Casimir bounds for Cu₄Mn₄ as a pair of butterflies linked at the bodies

Sites 1, 2, 5, 6 are Cu²⁺ (s = 1/2); sites 3, 4, 7, 8 are Mn²⁺ (s = 5/2). H = Σ J Sᵢ·Sⱼ over 12 bonds (model values, cm⁻¹):
J = 60 on 1–2, 5–6
J = 20 on 1–3, 1–4, 2–3, 2–4, 5–7, 5–8, 6–7, 6–8
J = −10 on 1–5, 2–6
Bound E₀, the lowest of its 20,736 energies, by splitting H into solvable pieces.

Bounds are rounded outwards (lower ones down, upper ones up). Gaps, the slack and its shares come from the printed numbers.

If H is a sum of pieces, E₀ is at least the sum of their lowest eigenvalues. S(A) sums the spins on the sites A, so S(A)² = Σ s(s+1) + 2Σ Sᵢ·Sⱼ. Two such spins of sizes a and b, coupled to c (written a ⊗ b → c), have S(A)·S(B) = [c(c+1) − a(a+1) − b(b+1)]/2. Images are under the 16 symmetries generated by (7 8), (3 4), (1 2)(5 6) and (1 5)(2 6)(3 7)(4 8).

Minimizing each bond, E₀ ≥ −2×60×(1/2)×(1/2 + 1) − 8×20×(1/2)×(5/2 + 1) − 2×10×(1/2)×(1/2) = −375. That would need S₁·S(2,3,4) = −0.75 − 2×1.75 = −4.25, below its minimum −3.25.

A star is a site with some of its neighbours. A linear program shares the couplings among stars:
  20 S₁·S(2,3,4) ≥ −20×(1/2)×(11/2 + 1) = −65; likewise S₂·S(1,3,4), S₅·S(6,7,8) and S₆·S(5,7,8)
  20 S₁·S₂ ≥ −20×(1/2)×(1/2 + 1) = −15; likewise S₅·S₆
  −10 S₁·S₅ ≥ −10×(1/2)×(1/2) = −2.5; likewise S₂·S₆
Pairs in several pieces get their full J: 3×20 = 60 on 1–2 (and pairs equivalent by symmetry). So E₀ ≥ −4×65 − 2×15 − 2×2.5 = −295. Triangles such as S(1,2,3)² gain nothing. Bicliques such as S(1,2)·S(3,4) gain nothing.

S(A)², S(B)² and S(A)·S(B) commute, so mixed pieces are solvable too, bonded or not:
  20 S(1,2)·S(3,4) + 30 S(1,2)² is least at 1 ⊗ 5 → 4: 20×(−6) + 30×2 = −60 [2 images]
  −10 S₁·S₅ ≥ −10×(1/2)×(1/2) = −2.5; likewise S₂·S₆
Subtract the squares' s(s+1) terms, 120×0.75 = 90. So E₀ ≥ −2×60 − 2×2.5 − 90 = −215.

Any state's mean energy bounds E₀ from above. A collinear state with 3, 4, 7, 8 down frustrates 1–2, 5–6 and gives −8×25 − 2×2.5 + 2×15 = −175. In a coupled state Sᵢ acts as gᵢS(A) (projection theorem), with g = 1 at first. Joining A to B adds the energy K times the product S(A)·S(B), where K = Σ J gᵢgⱼ over the bonds between them:
  Align S(1,2) to 1: g = 1/2, inner bonds 60×0.25 = 15.
  Align S(3,4) to 5: g = 1/2.
  Align S(5,6) to 1: g = 1/2, inner bonds 60×0.25 = 15.
  Align S(7,8) to 5: g = 1/2.
  S(5,6) with S(7,8), 1 ⊗ 5 → 4: product (20 − 2 − 30)/2 = −6, K = 4×20×(1/2)×(1/2) = 20, energy −120; g scales by (2 − 6)/20 = −1/5 and 6/5.
  S(1,2) with S(3,4), 1 ⊗ 5 → 4: product (20 − 2 − 30)/2 = −6, K = 4×20×(1/2)×(1/2) = 20, energy −120; g scales by (2 − 6)/20 = −1/5 and 6/5.
  S(1,2,3,4) with S(5,6,7,8), 4 ⊗ 4 → 8: product (72 − 20 − 20)/2 = 16, K = −2×10×(−1/10)×(−1/10) = −0.2, energy −3.2.
So E₀ ≤ 2×15 − 2×120 − 3.2 = −213.2, with S = 8.

method | certified E₀ | relative gap to −213.349
12 bonds | ≥ −375.00 | 76%
+ 48 stars | ≥ −295.00 | 38%
+ 4 triangles | ≥ −295.00 | 38%
+ 3 bicliques | ≥ −295.00 | 38%
4 pieces as above | ≥ −215.00 | 0.77%
SDP, ⟨O†O⟩ ≥ 0 for O linear in the spins (7 moments, <0.1 s) | ≥ −334.88 | 57%
SDP, O quadratic (50 moments, <0.1 s) | ≥ −213.371 | 0.010%
collinear | ≤ −175.00 | 18%
coupled | ≤ −213.20 | 0.070%
diagonalization (blocks ≤ 360, 0.1 s) | −213.350 to −213.349 | 0

Uncertified ⟨Sᵢ·Sⱼ⟩, averaged over images, in the ground state (coupled state in brackets): 0.25 (0.25) on 1–2, −1.50 (−1.50) on 1–3, 0.17 (0.16) on 1–5. The last split's slack, −213.349 + 215 = 1.651, divides among its pieces by how far their means in that state (from unrounded correlations) exceed their minima:
piece | mean | minimum | share with images
−10 S₁·S₅ | −1.743 | −2.5 | 92%
20 S(1,2)·S(3,4) + 30 S(1,2)² | −59.931 | −60 | 8%

Diagonalization finds S = 8 for the ground state. It puts other total spins, led by 7, above −211.85, so at least 1.499 cm⁻¹ higher.